Laser alignment of 1-methylpyrrole at 10 GW/cm²

Treat 1-methylpyrrole (SMILES Cn1cccc1) as a rigid rotor with polarizabilities 12.14, 10.6 and 6.81 Å³ along its principal axes of inertia a, b and c (B3LYP/def2-SVPD), in a linearly polarized, nonresonant laser. With no angular momentum about the polarization, a state is a function of the polarization's direction n = (x, y, z) in that frame. In GHz, with L = −i n×∇ on the unit sphere, rounded rotational constants, a coupling of 0.3163 per Å³·GW/cm² and an isotropic shift dropped,

H = 8.67 L_x² + 3.54 L_y² + 2.56 L_z² − 16.9x² − 12y².

Ignoring nuclear spin, bound the ground level E, the distance δ to the lowest level that is odd under n → −n, and the alignment ⟨x²⟩. All claims are about this model, not about experiment.

Bounds, including derived ones, are rounded outwards (lower ones down, upper ones up). Percentages come from the printed numbers.

Write X = x², Y = y² and Z = z², so that X + Y + Z = 1. Since ‖(iL_x − w·yz)ψ‖² ≥ 0, L_x² ≥ w(Z − Y) − w²YZ for any real w, and cyclically for the other axes. The choices w = (−0.43, 1.3, −0.87) give

8.67 L_x² ≥ −3.7281(Z − Y) − 1.603083YZ,
3.54 L_y² ≥ 4.602(X − Z) − 5.9826ZX,
2.56 L_z² ≥ −2.2272(Y − X) − 1.937664XY,

so H ≥ U ≈ −10.0708X − 10.4991Y − 8.3301Z − 1.6031YZ − 5.9826ZX − 1.9377XY. A quadratic on a triangle is lowest at a corner, or at a stationary point of an edge or of the inside. The corners give −10.0708, −10.4991 and −8.3301, and the stationary points −10.8227 at (0.645, 0, 0.355), −10.7930 at (0.389, 0.611, 0) and −10.8375 at (0.535, 0.234, 0.231). Hence E ≥ −10.838, where the potential alone gives −16.9.

The table shows what each square is worth, with the other w's optimized again. If the w's add to zero, U is the local energy of the exponential of a quadratic form, as in Barta's method. Slack is the distance to the best upper bound below, −10.3951215, relative to the zero-point energy 6.50.

choice | bound | slack
all three free | −10.838 | 6.8%
sum zero: (−0.43, 1.3, −0.87) | −10.838 | 6.8%
without 8.67 L_x² | −11.76 | 21%
without 3.54 L_y² | −12.32 | 30%
without 2.56 L_z² | −11.65 | 19%

Here the third free parameter gains almost nothing over Barta's form.

From above, a constant has energy −28.9/3, so E ≤ −9.633, too high by 12% of the zero-point energy. To converge, keep the spherical harmonics of one parity up to degree J (Ritz's upper bound), and among the rest replace the potential by −16.9. That lowers H and leaves only degree J + 2 coupled, while higher degrees lie above 2.56(J + 4)(J + 5) − 16.9.

J (even, odd) | E | odd level | δ | time
0, 1 | [−10.8, −9.6] | [−6.81, −6.43] | [2.7, 4.4] | 10 ms
2, 3 | [−10.3958, −10.3892] | [−6.7385, −6.7373] | [3.6507, 3.6585] | 10 ms
4, 5 | [−10.3951293, −10.3951215] | [−6.73835090, −6.73835020] | [3.65677, 3.65678] | 10 ms

This passes the three squares at J = 0. Without the laser δ would be 6.1, so it is now 0.60 of that. E is concave in the coefficient 16.9 of −x², with slope −⟨x²⟩. It is at least −10.30662 at 16.7 and −10.48412 at 17.1, and at most −10.39512 midway. So (−10.30662 + 10.39512)/0.2 ≤ ⟨x²⟩ ≤ (−10.39512 + 10.48412)/0.2, and the a axis of 1-methylpyrrole has 0.4425 ≤ ⟨x²⟩ ≤ 0.4450. The last Ritz state has means (0.444, 0.303, 0.253) for (X, Y, Z), uncertified.

Gaps and ratios use the printed bounds unless stated. Intermediate decimals and uncertified values are each rounded from full precision.